The hyperfine ground state of a copper complex with 24 nuclei

A spin 1/2, S₁, has H = Σ A S₁·I (model values, MHz) with 1 × ⁶³Cu (I = 3/2, A = 60), 8 × ¹⁴N (I = 1, A = 20), 1 × ³⁵Cl (I = 3/2, A = 15), 8 × ³¹P (I = 1/2, A = 8), 4 × ³¹P (I = 1/2, A = −1) and 2 × ¹H (I = 1/2, A = −50). Bound the lowest energy E₀.

Bounds are rounded outwards (lower ones down, upper ones up), term by term in the sums for δ. Errors come from the printed bounds.

E₀ is at least the sum of the minima of H's parts, and for spins a ≤ b a dot product lies between −a(b+1) and ab. Nucleus by nucleus, E₀ ≥ −60×(1/2)×(3/2 + 1) − 8×20×(1/2)×(1 + 1) − 15×(1/2)×(3/2 + 1) − 8×8×(1/2)×(1/2 + 1) − 4×1×(1/2)×(1/2) − 2×50×(1/2)×(1/2) = −327.75.

Call the groups' total spins S₂ to S₇. A star of bonds has no sign problem, so by Perron–Frobenius the ground state has each at its largest size, K = 3/2 for S₂, 8×1 = 8 for S₃, 3/2 for S₄, 8×1/2 = 4 for S₅, 4×1/2 = 2 for S₆ and 2×1/2 = 1 for S₇. Lieb–Mattis gives its total spin, S = |3/2 + 8 + 3/2 + 4 − 2 − 1 − 1/2| = 23/2. The collinear state gives E₀ ≤ −(1/2)×(60×3/2 + 20×8 + 15×3/2 + 8×4 + 1×2 + 50×1) = −178.25, and group by group E₀ ≥ −60×(1/2)×(3/2 + 1) − 20×(1/2)×(8 + 1) − 15×(1/2)×(3/2 + 1) − 8×(1/2)×(4 + 1) − 1×(1/2)×2 − 50×(1/2)×1 = −229.75.

Slice the couplings into nested layers, each with one coupling to a sum of spins S(…):
  40 S₁·S₂ ≥ −40×(1/2)×(3/2 + 1) = −50
  5 S₁·S(2,3) ≥ −5×(1/2)×(19/2 + 1) = −26.25
  7 S₁·S(2,3,4) ≥ −7×(1/2)×(11 + 1) = −42
  8 S₁·S(2,3,4,5) ≥ −8×(1/2)×(15 + 1) = −64
  −S₁·S₆ ≥ −1×(1/2)×2 = −1
  −50 S₁·S₇ ≥ −50×(1/2)×1 = −25
So E₀ ≥ −208.25.

The negative couplings give at least −26, and the positive ones can be treated better. For spin 1/2 and A > 0 the ground state has every group up and the central spin down, mixed with single flip-flops. Its energy is −ΣAK/2 − δ, where the secular equation reads δ = Σ A²K/(2ΣAK + 2δ − A). Here 2ΣAK = 609 and A²K = 60²×3/2 = 5400, 20²×8 = 3200, 15²×3/2 = 337.5, 8²×4 = 256. The right side falls with δ, so upper and lower bounds alternate, starting from half the largest A:
  δ ≤ 30 gives δ ≥ 5400/609 + 3200/649 + 337.5/654 + 256/661 ≥ 8.86 + 4.93 + 0.51 + 0.38 = 14.68
  δ ≥ 14.68 gives δ ≤ 5400/578.36 + 3200/618.36 + 337.5/623.36 + 256/630.36 ≤ 9.34 + 5.18 + 0.55 + 0.41 = 15.48
  δ ≤ 15.48 gives δ ≥ 5400/579.96 + 3200/619.96 + 337.5/624.96 + 256/631.96 ≥ 9.31 + 5.161 + 0.54 + 0.405 = 15.416
  δ ≥ 15.416 gives δ ≤ 5400/579.832 + 3200/619.832 + 337.5/624.832 + 256/631.832 ≤ 9.314 + 5.163 + 0.541 + 0.406 = 15.424
So E₀ ≥ −26 − (609/4 + 15.424) = −193.674.

From above, couple spins of sizes a and b to c (a ⊗ b → c), step by step. In a coupled state Sᵢ acts as gᵢS(X) (projection theorem), with g = 1 at first. Joining X to Y adds the energy G times the product S(X)·S(Y), where G = Σ A gᵢgⱼ over the bonds between them:
  Align S(1,7) to 3/2: g = 1/3 for spin 1/2 and 2/3 for spin 1, inner bonds −50×0.5 = −25.
  Align S(2,3,4) to 11: g = 3/22 for spin 3/2 and 8/11 for spin 8.
  S(1,7) with S(2,3,4), 3/2 ⊗ 11 → 19/2: product (99.75 − 3.75 − 132)/2 = −18, G = 60×(3/22)×(1/3) + 20×(1/3)×(8/11) + 15×(3/22)×(1/3) = 545/66, energy −1635/11; g scales by (3.75 − 18)/99.75 = −1/7 and 8/7.
  S(1,2,3,4,7) with S₅, 19/2 ⊗ 4 → 27/2: product (195.75 − 99.75 − 20)/2 = 38, G = 8×(−1/21) = −8/21, energy −304/21; g scales by (99.75 + 38)/195.75 = 19/27 and 8/27.
  S(1…5,7) with S₆, 27/2 ⊗ 2 → 23/2: product (143.75 − 195.75 − 6)/2 = −29, G = −1×(−19/567) = 19/567, energy −551/567.
So E₀ ≤ −25 − 1635/11 − 304/21 − 551/567 < −189.08, with S = 23/2.

Diagonalizing 893 states certifies −193.26 ≤ E₀ ≤ −193.25 MHz. Measured from the upper end, and relative to the 15 that it gains below the collinear state, the errors are 897% for nuclei, 243% for groups, 100% for layers, 2.8% for δ and 28% for the coupled state. At total Sᶻ = 23/2, ⟨Sᶻ⟩ ≈ −0.444 for S₁, 1.427 for S₂, 7.841 for S₃, 1.475 for S₄, 3.950 for S₅, −1.840 for S₆ and −0.909 for S₇.